The monomer–dimer gas on the stacked dice lattice with two types of bond

The infinite stacked dice lattice has sites A, B and C in each cell (r₁,r₂,r₃). With a bare letter meaning cell 0, the bonds of type 1 are the translates of A–B, A–B(−1,0,0), A–B(0,−1,0), B–B(0,0,1), B–C, B–C(−1,0,0) and B–C(0,−1,0); those of type 2 are the translates of A–A(0,0,1) and C–C(0,0,1). Dimers cover bonds, no two sharing a site, with activity z on type 1 and 2z on type 2, where z = 1/4. Bound the pressure p = lim (ln Z)/N per site.

Bounds are rounded outwards (lower ones down, upper ones up). Gaps and percentages come from the printed numbers.

By Heilmann–Lieb the matching polynomial's roots are real, with squares x ≤ 4×7 = 28, as a path continues along bonds of total weight at most 7. So p is the mean of g(x) = ½ ln(1 + (1/4)x), whose derivatives alternate in sign. By Godsil, ⟨xᵏ⟩ counts closed walks of length 2k on the tree of self-avoiding paths, each outward step weighted by its activity over z.

From A or C, the paths of 1, 2, … steps weigh 7, 41, 256, 1514, 8902, and the closed walks of 2, 4, … steps 7, 7² + 3×7 + 2×2×5 = 90, 7³ + 2×7×41 + 3×7² + 2×2×5² + 256 = 1420, then 24904 and 465474.
From B, the paths of 1, 2, … steps weigh 8, 50, 290, 1706, 10166, and the closed walks of 2, 4, … steps 8, 8² + 6×6 + 2×7 = 114, 8³ + 2×8×50 + 6×6² + 2×7² + 290 = 1916, then 34918 and 668544.
With nine rings of 4 bonds per cell, of total weight 15, the mean first departs from that on the tree of all non-reversing paths at k = 4: 28282 − 8×15/3 = 28242.

For k = 0, 1, …, the moments mₖ = ⟨xᵏ⟩ begin 1, 22/3, 98, 4756/3, 28242, 533164, 10460884, 210947896. The means of (28 − x)xᵏ begin 62/3, 322/3, 3476/3, 48442/3, 257612, 4467708.

A Gauss, Radau or Lobatto rule replaces the spectrum by a few weighted nodes with the same moments up to order K, fixing none, one or both ends of x's range as nodes. The others are the roots of a polynomial that is orthogonal under the weight which vanishes at those ends. The rule integrates a Hermite interpolant of g, whose remainder has one sign, so rules with a node at 0 give lower bounds and the others upper bounds.
K = 1: Lobatto gives (31/42) g(0) + (11/42) g(28), so p ≥ 0.272.
   Gauss gives g(22/3), so p ≤ 0.521.
K = 2: Radau gives (199/441) g(0) + (242/441) g(147/11), so p ≥ 0.402.
   Radau gives 0.9062 g(161/31) + (199/2121) g(28) ≈ 0.377 + 0.098, so p ≤ 0.475.
K = 3: Lobatto gives 0.3830 g(0) + 0.5779 g(1738/161) + 0.03910 g(28) ≈ 0 + 0.3779 + 0.0407, so p ≥ 0.418.
   Gauss, from the roots of 199x² − 3900x + 9098, gives 0.6738 g(2.707) + 0.3262 g(16.89) ≈ 0.174 + 0.270, so p ≤ 0.444.
K = 4: Radau, from the roots of 4549x² − 116427x + 572477, gives 0.28731 g(0) + 0.50144 g(6.6394) + 0.211246 g(18.9546) ≈ 0 + 0.2453 + 0.1845, so p ≥ 0.4298.
   Radau, from the roots of 9319x² − 157011x + 292979, gives 0.60485 g(2.1370) + 0.3780 g(14.71) + 0.01712 g(28) ≈ 0.1295 + 0.2916 + 0.0178, so p ≤ 0.4389.
K = 5: Lobatto, from the roots of 878937x² − 20117200x + 84937643, gives 0.2584 g(0) + 0.47618 g(5.5849) + 0.25783 g(17.303) + 0.007592 g(28) ≈ 0 + 0.20807 + 0.21562 + 0.00789, so p ≥ 0.4315.
   Gauss, from the roots of 493443x³ − 15568798x² + 119709039x − 134395718, gives 0.48102 g(1.3494) + 0.37212 g(9.9830) + 0.14686 g(20.219) ≈ 0.06991 + 0.23286 + 0.13224, so p ≤ 0.4351.

Gaps are relative to the last row's midpoint, p ≈ 0.434, and K = 9 is skipped.
K | p ≥ | p ≤ | gap/p
6 | 0.4330 | 0.4344 | 0.32%
7 | 0.43329 | 0.43382 | 0.12%
8 | 0.43351 | 0.43373 | 0.051%
10 | 0.433585 | 0.433621 | 0.0083%
These rules and 10 exact moments took 1 s. The Mayer series begins 11/12 − 49/32 + 1189/288 − 14121/1024 ≈ −10.28, with growing terms. At K = 8, knowing only x ≤ 56 gives p ≤ 0.43378, and having no ceiling p ≤ 0.43382, which multiply the gap by 1.2 and 1.4.

The covered share of the sites is ρ = ⟨zx/(1 + zx)⟩. Its derivatives in x alternate too, and the rules without the top node are Padé approximants. These are the first few.
ρ ≤ 22z/(3 + 22z) ≤ 0.6471
ρ ≥ 242z/(33 + 441z) ≥ 0.4223
ρ ≤ (4378z + 27294z²)/(597 + 11700z + 27294z²) ≤ 0.5357
ρ ≥ (100078z + 1223988z²)/(13647 + 349281z + 1717431z²) ≥ 0.4873
K = 10 gives 0.50269 ≤ ρ ≤ 0.50300. The Bethe approximation, which ignores rings, gives p ≈ 0.43345, and that lies 0.031% of p below the lower bound.